Certified correlations of the spin-(1, ½, 1) Heisenberg double comb

Each cell n ∈ ℤ has spins aₙ, bₙ and cₙ of lengths 1, ½ and 1 (ħ = 1), and

H = Σₙ [bₙ·bₙ₊₁ + 2 (aₙ·bₙ + bₙ·cₙ)].

Bound the mean of O = bₙ·bₙ₊₁, averaged over n, in every ground state, and then other correlations.

Bounds are rounded outwards (lower ones down, upper ones up). Widths come from the printed bounds.

The spectrum of O runs from −0.75 to 0.25. A matrix-product state of bond dimension χ = 48 has energy at most U = −3.1411 per cell. A ground state of H is a trial state for H + tΣₙO, so if that operator's energy is at least L(t), then t⟨O⟩ ≥ L(t) − U.

For t = 1, that operator is the sum of the translates of

K = 2 b₁·b₂ + 2 a₁·b₁ + 2 b₁·c₁.

The cluster also holds a₂, which this operator leaves free but the sectors count. The lowest sectors of K begin at −3.5 for total spin 1, −3.5 for 2 and −3.5 for 3. So ⟨O⟩ ≥ (−3.5 + 3.1411)/1 ≥ −0.359.

For t = −1, take

K = 2 a₁·b₁ + 2 b₁·c₁.

The cluster also holds a₂ and b₂, which this operator leaves free but the sectors count. The lowest sectors of K begin at −3 for total spin 0, −3 for 1, −3 for 2 and −3 for 3. So ⟨O⟩ ≤ (−3 + 3.1411)/(−1) ≤ −0.141.

Averaged over translations, any state's density matrix on the consecutive sites c₁, a₂, b₂, c₂, a₃, b₃, c₃, a₄ (written c₁…a₄) has equal marginals on its first and last five spins. Minimizing the energy over all such matrices, at round values of t picked with hindsight from the optimization below, gives:

t | L(t) | ⟨O⟩
−2 | −3.119 | ≤ −0.011
−1 | −3.001 | ≤ −0.140
−0.5 | −3.072 | ≤ −0.138
0.2 | −3.1997 | ≥ −0.293
0.5 | −3.268 | ≥ −0.254
1 | −3.400 | ≥ −0.259

With t optimized for each side (in places only coarsely), and shown rounded, the interval closes as follows. Each row rests on separate certificates, which are not printed. Widths are fractions of the operator's spectral range.

best cluster tried of each length, by L(0) | L(0) | best t found (lower, upper) | ⟨O⟩ | width | time
b₁…b₂ | −4.123 | 5.5, −15 | −0.564 to 0.238 | 80% | 0.4 s
a₁…b₂ | −3.200 | 1.09, −1.0 | −0.359 to −0.141 | 22% | 0.1 s
a₁…c₂ | −3.200 | 1.09, −1.0 | −0.359 to −0.141 | 22% | 0.2 s
a₁…a₃ | −3.170 | 0.75, −0.85 | −0.282 to −0.141 | 14% | 0.3 s
c₁…a₄ | −3.160 | 0.61, −0.74 | −0.251 to −0.142 | 11% | 3 s

Without any U, c₁…a₄ allows −0.75 to 0.25; with U = −2.24999 (χ = 1), −0.623 to 0.248; with U = −3.118 (χ = 2), −0.281 to −0.117; with U = −3.128 (χ = 4), −0.270 to −0.127; with U = −3.1379 (χ = 8), −0.256 to −0.138.

The same method bounds other means. The last two columns, from the density matrix that gives L(0) and from the trial state, are uncertified.

operator | spectral range | proved on c₁…a₄ | width | at L(0) | trial state
bₙ·bₙ₊₁ | 1 | −0.251 to −0.142 | 11% | −0.194 | −0.169
aₙ·bₙ | 1.5 | −0.807 to −0.669 | 9.2% | −0.741 | −0.743
cₙ·aₙ₊₁ | 3 | −1.365 to −0.876 | 16% | −1.158 | −1.049
(cₙ·aₙ₊₁)² | 3 | 1.846 to 2.451 | 20% | 2.166 | 2.040
aₙ·cₙ | 3 | 0.953 to 1 | 1.6% | 0.999 | 1.000
bₙ·aₙ₊₁ | 1.5 | 0.339 to 0.462 | 8.2% | 0.420 | 0.382
cₙ·aₙ₊₂ | 3 | 0.128 to 0.955 | 28% | 0.817 | 0.736
aₙ·cₙ₊₁ | 3 | −1.343 to −0.895 | 15% | −1.193 | −1.049
bₙ·aₙ₊₂ | 1.5 | −0.449 to −0.086 | 24% | −0.328 | −0.273

These averages over n have consequences. The spins aₙ and bₙ are entangled for at least some n, as −0.669 < −0.5, the limit for separable states.